Eleven strictly correlated electrons in a Gaussian dot with a Gaussian core

In the continuous plane, eleven electrons have a density ρ that is the sum of a part ∝ exp(−r²), holding 1, and a part ∝ exp(−r²/9), holding 10. Pairs at distance d repel with w = exp(−d/5)/d. V is the least mean repulsion of any plan, a joint distribution of the 11 positions with density ρ.

Bounds on V are rounded outwards (lower ones down, upper ones up), and percentages come from the printed numbers.

A first bound uses only ∫r²ρ = 1·1 + 10·9 = 91. As Σ_{i<j} d² = 11Σ|r_i|² − |Σr_i|², the mean d² of the 55 pairs is at most (1/5)·91 = 18.2, and since w is falling and convex in d², V is at least 55 times w at that d²: V ≥ 5.49.

Upper bounds. The mean number N(r) within r is 1, 2, … at r = 0.735, 1.11, 1.46, 1.81, 2.15, 2.50, 2.87, 3.29, 3.81, 4.55. Cut ρ into 2200 thin annuli of equal weight, deal them into 200 equally likely configurations, optimize each one's angles and rotate it at random. Placing electrons at N(r) = t, 1 + t, 2 + t, … for 0 < t < 1 gives V ≤ 9.9399, the zigzag t, 2 − t, 2 + t, 4 − t, 4 + t, … gives 9.8792, and annealing the deal gives 9.8572 (21 s).

Lower bounds. Suppose w ≥ g = u(r) + u(r′) + Σ_{l≤L} K_l(r, r′) cos lθ at all radii and mutual angles θ, where each kernel K_l is positive semidefinite. Summed over all pairs and self-pairs, its term is a sum of squared multipole moments, which average at least those of ρ (zero for l > 0). So V ≥ 10∫ρu + ½∬ρρK₀ − ½Σ∫ρK_l(r, r). A semidefinite program finds g in 20 radial splines, and interval arithmetic checks it everywhere, lowering it slightly where needed. Gaps to the best plan are relative to its repulsion:
L | unknowns | V ≥ | gap | time | g at r = r′ = 2.3
0 | 210 | 6.0480 | 39% | 5 s | 0.087
1 | 420 | 8.6261 | 12% | 7 s | 0.158 + 0.103 cos θ
2 | 630 | 9.4962 | 3.7% | 9 s | 0.204 + 0.166 cos θ + 0.049 cos 2θ
3 | 840 | 9.7762 | 0.82% | 12 s | 0.233 + 0.212 cos θ + 0.082 cos 2θ + 0.024 cos 3θ
4 | 1050 | 9.8454 | 0.12% | 14 s | 0.250 + 0.238 cos θ + 0.103 cos 2θ + 0.038 cos 3θ + 0.010 cos 4θ
6 | 1470 | 9.8509 | 0.064% | 18 s | 0.256 + 0.247 cos θ + 0.110 cos 2θ + 0.044 cos 3θ + 0.014 cos 4θ + 0.003 cos 5θ
8 | 1890 | 9.8512 | 0.061% | 30 s | 0.256 + 0.247 cos θ + 0.110 cos 2θ + 0.044 cos 3θ + 0.014 cos 4θ + 0.003 cos 5θ
Terms of g under 0.0005 in size are left out.

So 9.8512 ≤ V ≤ 9.8572. What follows is uncertified.

The bound's derivative approximates the Kantorovich potential v = δV/δρ; a trap −v would balance the repulsion. The last three columns are averages over the best plan, for an electron at r and for the count within r:
r | N(r) | ρ | v − v(5.9) | outward force | distance to nearest neighbour | count's variance
0.31 | 0.20 | 0.64 | 3.04 | 0.37 | 1.4 | 0.16
0.55 | 0.59 | 0.58 | 2.93 | 0.55 | 1.4 | 0.24
1 | 1.68 | 0.43 | 2.63 | 0.79 | 1.4 | 0.37
1.4 | 2.82 | 0.33 | 2.30 | 0.83 | 1.5 | 0.24
1.8 | 3.98 | 0.26 | 1.97 | 0.81 | 1.7 | 0.40
2.1 | 4.86 | 0.22 | 1.73 | 0.78 | 1.8 | 0.67
2.5 | 6.00 | 0.18 | 1.42 | 0.73 | 1.9 | 0.01
2.9 | 7.07 | 0.14 | 1.14 | 0.65 | 2.1 | 0.65
3.4 | 8.23 | 0.098 | 0.848 | 0.55 | 2.3 | 0.44
4 | 9.31 | 0.060 | 0.559 | 0.43 | 2.6 | 0.28
5 | 10.38 | 0.022 | 0.210 | 0.28 | 3.2 | 0.33
5.9 | 10.79 | 0.0074 | 0 | 0.20 | 4.0 | 0.17

How closely the rounded series for g follow w at r = r′ = 2.3 (rounded and not yet lowered, they can slightly exceed it):
θ | w | L = 1 | L = 2 | L = 4 | L = 8
15° | 1.477 | 0.257 | 0.407 | 0.601 | 0.629
30° | 0.662 | 0.247 | 0.372 | 0.503 | 0.515
45° | 0.399 | 0.231 | 0.321 | 0.381 | 0.383
60° | 0.274 | 0.210 | 0.263 | 0.275 | 0.275
75° | 0.204 | 0.185 | 0.205 | 0.201 | 0.203
90° | 0.160 | 0.158 | 0.155 | 0.157 | 0.160
105° | 0.132 | 0.131 | 0.119 | 0.131 | 0.132
120° | 0.113 | 0.107 | 0.097 | 0.113 | 0.113
150° | 0.093 | 0.069 | 0.085 | 0.090 | 0.093
180° | 0.087 | 0.055 | 0.087 | 0.087 | 0.086

Each program's dual is a relaxed pair distribution. In any plan 11 + 2⟨Σ_{i<j} cos lθ⟩ is a mean square, but these distributions need to keep it nonnegative only for l ≤ L:
l | L = 1 | L = 2 | L = 4 | L = 8 | plan
1 | 0.2 | 0.2 | 0.5 | 0.5 | 0.7
2 | −91 | 1.4 | 0.5 | 0.6 | 0.6
3 | 37 | −79 | 1.8 | 1.1 | 1.1
4 | 100 | 49 | 9 | 10 | 11
5 | −29 | 15 | −15 | 1.3 | 1.6
6 | −57 | 72 | 47 | 26 | 36

Some of the plan's configurations, as radii and angles from the outermost, with their repulsion before rounding:
4.2 at 0°, 4.1 at 81°, 3.5 at 285°, 3.4 at 154°, 3.1 at 219°, 1.9 at 39°, 1.7 at 332°, 1.7 at 107°, 1.3 at 260°, 1.3 at 180°, 0.22 at 34°: repulsion 9.98
4.9 at 0°, 4.0 at 86°, 3.7 at 278°, 3.0 at 153°, 2.9 at 214°, 2.1 at 36°, 2.0 at 330°, 1.5 at 101°, 1.4 at 264°, 1.0 at 180°, 0.39 at 11°: repulsion 9.93
5.2 at 0°, 4.5 at 93°, 3.4 at 281°, 3.0 at 162°, 2.7 at 221°, 2.3 at 42°, 2.0 at 337°, 1.7 at 106°, 1.2 at 272°, 0.95 at 179°, 0.50 at 30°: repulsion 9.87
5.9 at 0°, 4.3 at 96°, 3.5 at 277°, 2.8 at 160°, 2.6 at 218°, 2.4 at 39°, 2.2 at 335°, 1.6 at 102°, 1.2 at 273°, 0.82 at 179°, 0.60 at 20°: repulsion 9.80
6.6 at 0°, 4.3 at 102°, 3.4 at 280°, 2.7 at 164°, 2.5 at 42°, 2.5 at 222°, 2.3 at 339°, 1.6 at 104°, 1.1 at 279°, 0.77 at 180°, 0.69 at 25°: repulsion 9.72